A sum of squares for a Heisenberg magnet on a graph of six sites and seven bonds

Site i has spin sᵢ and spin vector Sᵢ (ħ = 1). Enclose the lowest eigenvalue E₀ of
  (a) H = S₁·S₂ + 3S₂·S₃ + 3S₂·S₄ + S₂·S₅ + 3S₃·S₅ + 3S₄·S₅ + S₅·S₆, with all spins 1/2
  (b) H = 2S₁·S₂ + S₂·S₃ + S₂·S₄ + 2S₂·S₅ + S₃·S₅ + S₄·S₅ + 2S₅·S₆, with all spins 1/2
  (c) H = S₁·S₂ + S₂·S₃ + S₂·S₄ + S₂·S₅ + S₃·S₅ + S₄·S₅ + S₅·S₆, with all spins 1/2

Bounds are rounded outwards (lower ones down, upper ones up). Percentages come from the rounded numbers as printed.

(a) The aim is to write the energy as a constant plus squares A†A, whose means cannot be negative. Write [i j] for 4Sᵢ·Sⱼ. For spins ½, [i j]² = 3 − 2[i j] and [i j][j k] + [j k][i j] = 2[i k]. H is unchanged by the site permutations (3 4) and (1 6)(2 5). Average the ground state over the group that these generate, and write ≃ between operators that then have equal means. Let K = 4H ≃ 2[1 2] + 12[2 3] + [2 5], and take
  A₁ = 7 + [2 5] + 2[3 5] + 2[4 5] + [5 6]
    A₁² = 79 + 12[2 5] + 20[3 5] + 20[4 5] + 12[5 6] + 4[2 3] + 4[2 4] + 2[2 6] + 8[3 4] + 4[3 6] + 4[4 6] ≃ 79 + 12[2 5] + 48[2 3] + 12[1 2] + 2[1 5] + 8[3 4] + 8[1 3]
  A₂ = 3[1 2] + 4[1 3] + 4[1 4] + 3[1 5]
    A₂² = 150 − 18[1 2] + 24[2 3] + 24[2 4] + 18[2 5] − 32[1 3] + 32[3 4] + 24[3 5] − 32[1 4] + 24[4 5] − 18[1 5] ≃ 150 − 18[1 2] + 96[2 3] + 18[2 5] − 64[1 3] + 32[3 4] − 18[1 5]
Let W = 8A₁² + A₂², and compare it with the energy term by term:
operator | coefficient in W | in 40K
[1 2] | 8·12 − 18 = 78 | 80
[2 3] | 8·48 + 96 = 480 | 480
[2 5] | 8·12 + 18 = 114 | 40
[1 5] | 8·2 − 18 = −2 | 0
[3 4] | 8·8 + 32 = 96 | 0
[1 3] | 8·8 − 64 = 0 | 0
1 | 8·79 + 150 = 782 | 0
So 40K ≃ W − 782 + 2[1 2] − 74[2 5] + 2[1 5] − 96[3 4]. As ⟨W⟩ ≥ 0 and each bracket is −3 or 1, 4E₀ ≥ (−782 − 6 − 74 − 6 − 96)/40 = −241/10 = −24.1.

For an upper bound, take the state with
  S₃ + S₄ (spin 1) and S₂ + S₅ (spin 1) coupled to spin 0, with scalar product −2
  S₁ᶻ = S₆ᶻ = 1/2
In a group of sites at its largest spin p, Sᵢ acts as sᵢ/p times the group's spin, and an inner bond gives sᵢsⱼ. A bond between separate factors of the state gives ⟨Sᵢᶻ⟩⟨Sⱼᶻ⟩. This gives ⟨H⟩ = 3·(−1/2) + 3·(−1/2) + 1/4 + 3·(−1/2) + 3·(−1/2) = −23/4 = −5.75.

Hence −6.025 ≤ E₀ ≤ −5.75, a gap of 4.8% of the trial energy's depth below the spectrum's mean (at 0). Numerically (uncertified) E₀ ≈ −5.8966, so the upper bound has 53% of the slack.

(b) Average as before. Let K = 4H ≃ 4[1 2] + 4[2 3] + 2[2 5], and take
  A₁ = 7 + [2 5] + [3 5] + [4 5] + 2[5 6]
    A₁² = 70 + 12[2 5] + 12[3 5] + 12[4 5] + 20[5 6] + 2[2 3] + 2[2 4] + 4[2 6] + 2[3 4] + 4[3 6] + 4[4 6] ≃ 70 + 12[2 5] + 28[2 3] + 20[1 2] + 4[1 5] + 2[3 4] + 8[1 3]
  A₂ = 3[1 3] + 2[2 3] − [3 4]
    A₂² = 42 − 18[1 3] + 12[1 2] − 6[1 4] − 8[2 3] − 4[2 4] − 2[3 4] ≃ 42 − 24[1 3] + 12[1 2] − 12[2 3] − 2[3 4]
Let W = 3A₁² + A₂²:
operator | in W | in 18K
[1 2] | 3·20 + 12 = 72 | 72
[2 3] | 3·28 − 12 = 72 | 72
[2 5] | 3·12 = 36 | 36
[1 5] | 3·4 = 12 | 0
[3 4] | 3·2 − 2 = 4 | 0
[1 3] | 3·8 − 24 = 0 | 0
1 | 3·70 + 42 = 252 | 0
So 18K ≃ W − 252 − 12[1 5] − 4[3 4]. Thus 4E₀ ≥ (−252 − 12 − 4)/18 = −134/9 ≥ −14.8889.

For an upper bound, take 3a − b, where a = (1,2)(3,4)(5,6), b = (1,6)(2,5)(3,4) are products of singlets (↑↓ − ↓↑)/√2. Between two of them, Sᵢ·Sⱼ is −3/4 or 3/4 times the overlap if their bonds link i to j in an odd or even number of steps, and otherwise 0. So
  ⟨a|H|a⟩ = (3/4)(−2 − 2) = −3
  ⟨a|b⟩ = −1/2, ⟨a|H|b⟩ = (−3/8)(−2 − 2 − 2) = 9/4
  ⟨b|H|b⟩ = (3/4)(−2) = −3/2
and ⟨H⟩ = [9·(−3) − 6·(9/4) − 3/2]/[9 − 6·(−1/2) + 1] = −42/13 ≤ −3.2307.

Hence −3.7223 ≤ E₀ ≤ −3.2307, a gap of 15% of the trial energy's depth below the spectrum's mean (at 0). Numerically E₀ ≈ −3.5303, so the upper bound has 61% of the slack.

(c) Average as before. Let K = 4H ≃ 2[1 2] + 4[2 3] + [2 5], and take
  A₁ = 4 + [2 3] − [2 6] − 3[3 6]
    A₁² = 49 + 12[2 3] − 16[2 6] − 44[3 6] ≃ 49 + 12[2 3] − 16[1 5] − 44[1 3]
  A₂ = 16 + 2[2 5] + 3[3 5] + 3[4 5] + 4[5 6]
    A₂² = 370 + 56[2 5] + 78[3 5] + 78[4 5] + 96[5 6] + 12[2 3] + 12[2 4] + 16[2 6] + 18[3 4] + 24[3 6] + 24[4 6] ≃ 370 + 56[2 5] + 180[2 3] + 96[1 2] + 16[1 5] + 18[3 4] + 48[1 3]
Let W = A₁² + A₂²:
operator | in W | in 48K
[1 2] | 96 | 96
[2 3] | 12 + 180 = 192 | 192
[2 5] | 56 | 48
[1 5] | −16 + 16 = 0 | 0
[1 3] | −44 + 48 = 4 | 0
[3 4] | 18 | 0
1 | 49 + 370 = 419 | 0
So 48K ≃ W − 419 − 8[2 5] − 4[1 3] − 18[3 4]. Thus 4E₀ ≥ (−419 − 8 − 4 − 18)/48 = −449/48 ≥ −9.3542.

For an upper bound, take the state with
  S₂ and S₁ + S₄ (spin 1) coupled to spin 1/2 up, with scalar product −1 and ⟨S₁ᶻ⟩ = ⟨S₄ᶻ⟩ = 1/3, ⟨S₂ᶻ⟩ = −1/6
  S₅ and S₃ + S₆ (spin 1) coupled to spin 1/2 up, with scalar product −1 and ⟨S₃ᶻ⟩ = ⟨S₆ᶻ⟩ = 1/3, ⟨S₅ᶻ⟩ = −1/6
The moments follow from a rule: if spins p and q are coupled to total spin S with Sᶻ = S, the first has the mean z component [S(S+1) + p(p+1) − q(q+1)]/(2S + 2). This gives ⟨H⟩ = −1/2 + (−1/6)·(1/3) − 1/2 + (−1/6)·(−1/6) − 1/2 + (1/3)·(−1/6) − 1/2 = −25/12 ≤ −2.0833.

Hence −2.3386 ≤ E₀ ≤ −2.0833, a gap of 12% of the trial energy's depth below the spectrum's mean (at 0). Numerically E₀ ≈ −2.2888, so the upper bound has 80% of the slack.